Barta bounds for the 4dπ level of ON¹⁴⁺ at R = 0.8

An electron in ℝ³ has H = −½Δ − 8/r_A − 7/r_B in atomic units, with A and B fixed 0.8 apart. With ξ = (r_A+r_B)/0.8 and η = (r_B−r_A)/0.8, 4dπ is ρe^(iφ)f(ξ)g(η), in cylindrical ρ and φ, where f has one node and g has one node. We enclose its energy E without any integral.

Bounds are rounded outwards (lower ones down, upper ones up). Gaps come from the printed bounds.

For E = −(25/8)p², 2r_Ar_B(H−E) acts on fg as the sum of
X = −(ξ²−1)∂² − 4ξ∂ + p²(ξ²−1) − 12ξ and Y = −(1−η²)∂² + 4η∂ + p²(1−η²) − 0.8η.
X's second eigenvalue α and Y's second β grow with p and cancel at 4dπ, so α + β ≥ 0 at some p proves E ≥ −(25/8)p². Barta's inequality, applied between the nodes, keeps them within the ranges of Xf/f and Yg/g for trial functions with the right numbers of nodes. These ratios have poles unless Xf and Yg vanish at the nodes.

From below, take p = 1.5, t = (ξ−1)/(ξ+1) in [0,1), and f = (ξ+1)^(2) e^(−1.5ξ)h(t). Then Xf/f has the term (3×4 − 12)ξ = 0, and the rest is −10 − 6t − [t(1−t)²h″ + (2 − 4t − 4t²)h′]/h. Put h = (t−0.376)exp(∫v dt) with v ≈ 0.2374, which makes Xf vanish at 0.376. That makes the rest
−5.1556 − 0.3359t + 0.5874t² − 0.0563t³,
whose turning and end values are −5.1556 at t = 0, −5.2050 at 0.30 and −4.9604 at 1. So α ≥ −5.206.
Put g = (η−0.08)exp(∫v dη) with v = ℓ + (η−0.08)(0.32), where ℓ ≈ 0.1610 has the least degree that makes Yg vanish at 0.08. Then Yg/g = 2.25 − 0.8η − 2.25η² − (1−η²)(0.3383 + 0.0867η + 0.1024η²) + 4η(0.1354 + 0.32η) − (−3.3858 − 0.3221η − 0.64η²), the last bracket coming from differentiating the factor (η−0.08). That is
5.2974 − 0.0229η − 0.0941η² + 0.0867η³ + 0.1024η⁴,
whose turning and end values are 5.2420 at η = −1, 5.2987 at −0.11, 5.2797 at 0.50 and 5.3695 at 1. So β ≥ 5.241, α + β ≥ 0.035, and E ≥ −(25/8)(1.5)² ≥ −7.032. Here and below, coefficients are shown rounded, but each step and value uses the exact ones.

From above, take p = 1.488, and f = (ξ+1)^(2.032) e^(−1.488ξ)h(t). Then Xf/f has the term (2.976×4.032 − 12)ξ ≤ −0.000768, and the rest is −10.1112 − 6.1610t − [t(1−t)²h″ + (2 − 3.888t − 4.064t²)h′]/h. Put h = (t−0.3804)exp(∫v dt) with v ≈ 0.2296, which makes Xf vanish at 0.3804. That makes the rest
−5.3129 − 0.5130t + 0.5795t² − 0.0527t³,
whose turning and end values are −5.3129 at t = 0, −5.4315 at 0.47 and −5.2992 at 1. Adding the ξ term's −0.000768, α ≤ −5.299.
Put g = (η−0.074)exp(∫v dη) with v = ℓ + (η−0.074)(0.316), where ℓ ≈ 0.1488 has the least degree that makes Yg vanish at 0.074. Then Yg/g = 2.2141 − 0.8η − 2.2141η² − (1−η²)(0.3317 + 0.0793η + 0.0999η²) + 4η(0.1254 + 0.316η) − (−3.3900 − 0.2976η − 0.632η²)
= 5.2724 − 0.0799η − 0.0863η² + 0.0793η³ + 0.0999η⁴,
whose turning and end values are 5.2867 at η = −1, 5.2814 at −0.83, 5.2881 at −0.39, 5.2234 at 0.62 and 5.2854 at 1. So β ≤ 5.289, α + β ≤ −0.01, and E ≤ −(25/8)(1.488)² ≤ −6.919.

At p = 1.5, α's floor −5.206 becomes −6.54 with the node 0.376 at 0.366 and −5.79 with the node 0.376 at 0.386. At p = 1.5, β's floor 5.241 becomes 4.80 with the node 0.08 at 0.03, 4.72 with the node 0.08 at 0.13 and 3.85 without the coefficient 0.32. Without (ξ+1)^(2), Xf/f would fall like −6ξ and give no bound.

Tuning p, the nodes and the polynomials in the two exponents, of the listed degrees in t and η, gives these bounds on E. It starts from a fit to the finite-difference results below. The slack is how far the floors lie under α and β at the true p.
degrees | lower | upper | gap/(−E) | slack under α, β | time
1, 1 | −7.68 | −6.52 | 17% | 0.02, 1 | 80 ms
1, 2 | −7.002 | −6.930 | 1.0% | 0.02, 0.01 | 70 ms
2, 3 | −6.988 | −6.973 | 0.21% | 0.003, 0.006 | 70 ms
2, 4 | −6.9849 | −6.9823 | 0.037% | 0.003, 0.0005 | 0.1 s
3, 5 | −6.98332 | −6.98306 | 0.0037% | 3×10⁻⁵, 0.0002 | 0.1 s
4, 7 | −6.9832323 | −6.9832268 | 7.9×10⁻⁵% | 4×10⁻⁶, 2×10⁻⁶ | 0.2 s

Finite differences, uncertified, give E ≈ −6.98323 and α = −β ≈ −5.274, with f vanishing at t ≈ 0.378 and g vanishing at η ≈ 0.078.